Weighted clusters for the spin-1/2 ring-exchange model on the square-kagome lattice with the short diagonals of its octagons, J = (1, 1, 1, 1), K = 1

Spins 1/2 sit on the infinite square-kagome lattice with the short diagonals of its octagons. Its 2D cell has six sites (A1, A2, B1 to B4), and B2(1,0) is B2 shifted by (1,0) cells. Each cell's 20 bonds form four symmetry classes:
class 1, J₁ = 1: A1–B1, A1–B2, A1–B3, A1–B4, A2–B1, A2–B2(1,0), A2–B3(1,−1), A2–B4(0,−1) (making a connected net)
class 2, J₂ = 1: B1–B2, B1–B4(0,−1), B2–B3(0,−1), B3–B4 (making squares)
class 3, J₃ = 1: A1–A2, A1–A2(−1,0), A1–A2(0,1), A1–A2(−1,1) (short diagonals, making a connected net)
class 4, J₄ = 1: B1–B2(1,0), B1–B4, B2–B3, B3–B4(−1,0) (short diagonals, making squares)
H = Σ J Sᵢ·Sⱼ + K Σ R counts each bond once, with K = 1 and ħ = 1. Each cell has a term R on the ring A1–A2–A1(1,0)–A2(0,1). It is the cyclic permutation of the four spins plus its inverse. Bound the ground-state energy per site, e.

Bounds are rounded outwards (lower ones down, upper ones up). Unless stated otherwise, gaps and percentages come from the printed numbers.

Let c₁, c₂, c₃, c₄ be the means of ⟨S·S⟩ over each class and r that of ⟨R⟩ over the rings. Then e = (4/3)c₁ + (2/3)c₂ + (2/3)c₃ + (2/3)c₄ + (1/6)r. One bond has S·S = −3/4, 1/4 at total spin 0, 1, with levels −0.75, 0.25. R lies between −2 and 2. Term by term, e ≥ −(10/3) × 0.75 − (1/6) × 2 > −2.8334.

Any state bounds e from above. These repeat a unit along the given cell vectors, perhaps with commuting or disjoint gates on top, so that interval arithmetic can evaluate them on the infinite lattice.
optimized unit | repeated by | e ≤
six unentangled spins | (1,0) (0,1) | −0.5 + 10⁻⁶
two 12-site clusters | (2,−2) (1,1) | −0.6642
two 12-site clusters joined by six 4-site gates | (2,−2) (1,1) | −0.7114

For Anderson's cluster bound, spread one cell's total couplings, 8 for c₁, 4 for c₂, 4 for c₃, 4 for c₄ and 1 for r, over the matching terms in a cluster, to make an operator W. Averaged over its symmetry copies, ⟨W⟩ = 6e in the ground state, so e ≥ λ/6 for its lowest eigenvalue λ. The weights can be tuned, and other terms added with weights that cancel over equivalent places, since neither changes that average. These are five of 38 clusters tried with tuned weights, each the best trade-off of bound and simplicity in its size range, except IV, picked as a weaker contrast:
I, B1 with its six neighbours and two further sites: B1, A1, A2, B2, B4(0,−1), B4, B2(1,0), A1(1,0), A2(0,1)
II, B1 with its six neighbours and five further sites: B1, B2, B4(0,−1), B3(0,−1), A1, A2, B4, B2(1,0), A1(0,−1), A2(−1,0), A1(1,0), A2(0,1)
III, a triangle with eight of its ten neighbours and two further sites: A1, B1, B4, A2, A2(0,1), A1(1,0), B2(1,0), B3(1,0), B2, B3, A2(−1,0), A2(−1,1), A1(−1,0)
IV, A1 with its eight neighbours and four further sites: A1, A2, A2(−1,0), A2(0,1), A2(−1,1), A1(0,1), A1(0,−1), A1(1,0), A1(−1,0), B1, B2, B3, B4
V, A1 with its eight neighbours and six further sites: A1, A2, A2(−1,0), A2(0,1), A2(−1,1), A1(1,0), A1(−1,0), B1, B2, B3, B4, B1(−1,0), B2(1,0), B3(1,0), B4(−1,0)

The table has certified lower bounds on e, with the number of free weights in brackets. The gap is from a row's best bound to the best trial state's energy, relative to 0.7531, that state's depth below the infinite-temperature energy 1/24.
cluster | sites | bonds by class | equal weights | tuned weights | added pair terms | added four-site terms | gap | seconds
I | 9 | 8+2+4+2 | −1.1670 | −1.0389 (5) | −1.0342 (7) | −1.0308 (31) | 42% | 0.5
II | 12 | 12+4+7+2 | −1.1708 | −1.0178 (10) | −1.0101 (17) | not run | 40% | 0.8
III | 13 | 12+2+8+5 | −1.1176 | −1.0044 (12) | −0.9927 (24) | not run | 37% | 3
IV | 13 | 8+2+12+2 | −1.1430 | −1.0740 (3) | −1.0595 (9) | not run | 46% | 0.7
V | 15 | 16+2+8+8 | −1.1216 | −0.9962 (6) | −0.9858 (10) | not run | 36% | 10
On V, tuned weights close 31% of the gap from −1.1216 and added pair terms 2.5%. The 12 sites of II beat the 13 of IV by 0.0494.

Number the sites of V from 1 to 15. Each row's terms share its weight evenly.
for | terms | equal weight | mean in a ground state of that W | tuned weight
c₁ | 1–8, 1–9, 1–10, 1–11 | 2 | −0.001 | 6.6
c₁ | 2–8, 3–9, 4–11, 5–10 | 2 | −0.040 | 0.9
c₁ | 2–13, 3–12, 4–14, 5–15 | 2 | −0.089 | 0.3
c₁ | 6–13, 6–14, 7–12, 7–15 | 2 | −0.021 | 0.2
c₂ | 8–9, 10–11 | 4 | −0.706 | 4
c₃ | 1–2, 1–3, 1–4, 1–5 | 2 | −0.107 | 4
c₃ | 2–6, 3–7, 4–6, 5–7 | 2 | −0.358 | 0
c₄ | 8–11, 9–10 | 1 | −0.123 | 2.1
c₄ | 8–13, 9–12, 10–15, 11–14 | 2 | −0.101 | 1.9
c₄ | 12–15, 13–14 | 1 | −0.685 | 0
r | 1–2–6–4, 7–3–1–5 | 1 | −1.666 | 1
Equal weights let c₄ be −0.685 on 12–15 but −0.101 on the equivalent 8–13. Tuning gives these two terms the weights 0 and 0.48, and both means become −0.262 in a mixture of the tuned W's lowest states. For total Sᶻ = 1/2, 3/2, 5/2, 7/2, 9/2, W's lowest levels are −5.9784, −5.9784, −5.8810, −5.7200, −5.3682, and no other sector goes below the least of them. With these rounded weights, interval Cholesky factorization proves W ≥ −5.9784, so e ≥ −0.9964. The table's −0.9962 comes from a separate certificate, with the weights tuned to seven decimals.

That optimum still tells apart operators that the lattice makes equivalent. Added terms equalize the sets (a) and (b) in turn.
set | added terms | mean just before its turn | weight
(a) | S·S on 1–6, 1–7 | 0.182 | −0.96
(a) | S·S on 2–4, 3–5 | 0.248 | 0.96
(b) | S·S on 1–12, 1–13, 1–14, 1–15 | 0.015 | 1.2
(b) | S·S on 2–11, 3–10, 4–8, 5–9 | 0.018 | −0.18
(b) | S·S on 2–14, 3–15, 4–13, 5–12 | −0.017 | −0.16
(b) | S·S on 6–8, 6–11, 7–9, 7–10 | −0.001 | −0.86
The eleven earlier weights are now 7.34, 0.55, 0.14, −0.03, 4, 4, 0, 2.16, 1.87, −0.03, 1. With this rounding, W ≥ −5.9155, so e ≥ −0.9860, a gain of 0.0104. With unrounded weights, the two steps bring 85% and 15% of the gain. The table's −0.9858 comes from a separate certificate, with the weights tuned to seven decimals.

The best lower bound is the table's entry for V with added pair terms, whose certificate isn't printed. So −0.9858 ≤ e ≤ −0.7114, which is 0.2114 to 0.4858 below the unentangled state's −0.5.
uncertified mean | optimum of cluster V | best trial state | difference × coefficient in e
c₁ | −0.0169 | −0.0254 | −0.0113
c₂ | −0.5967 | −0.3190 | 0.1851
c₃ | −0.2337 | −0.1824 | 0.0342
c₄ | −0.2593 | −0.3160 | −0.0378
r | −1.4201 | −0.7961 | 0.1040
The last column adds up to 0.2742, which differs from cluster V's gap of 0.2744 owing to rounding.

Retuning cluster III, without added terms, at other values of K gives these bounds, beside some of its uncertified means:
K | e ≥ | r
0.25 | −0.8451 | −0.21
0.5 | −0.8924 | −1.28
0.75 | −0.9474 | −1.35
1.25 | −1.0626 | −1.41
1.5 | −1.1216 | −1.42
2 | −1.2414 | −1.45
Used as a trial state at another K, the original ground state has energy e + ((1/6)r)(K − 1), which can't be below that row's bound. Since e ≤ −0.7114, K = 0.25 gives r ≤ (−0.8451 + 0.7114)/(−0.125) ≤ 1.070.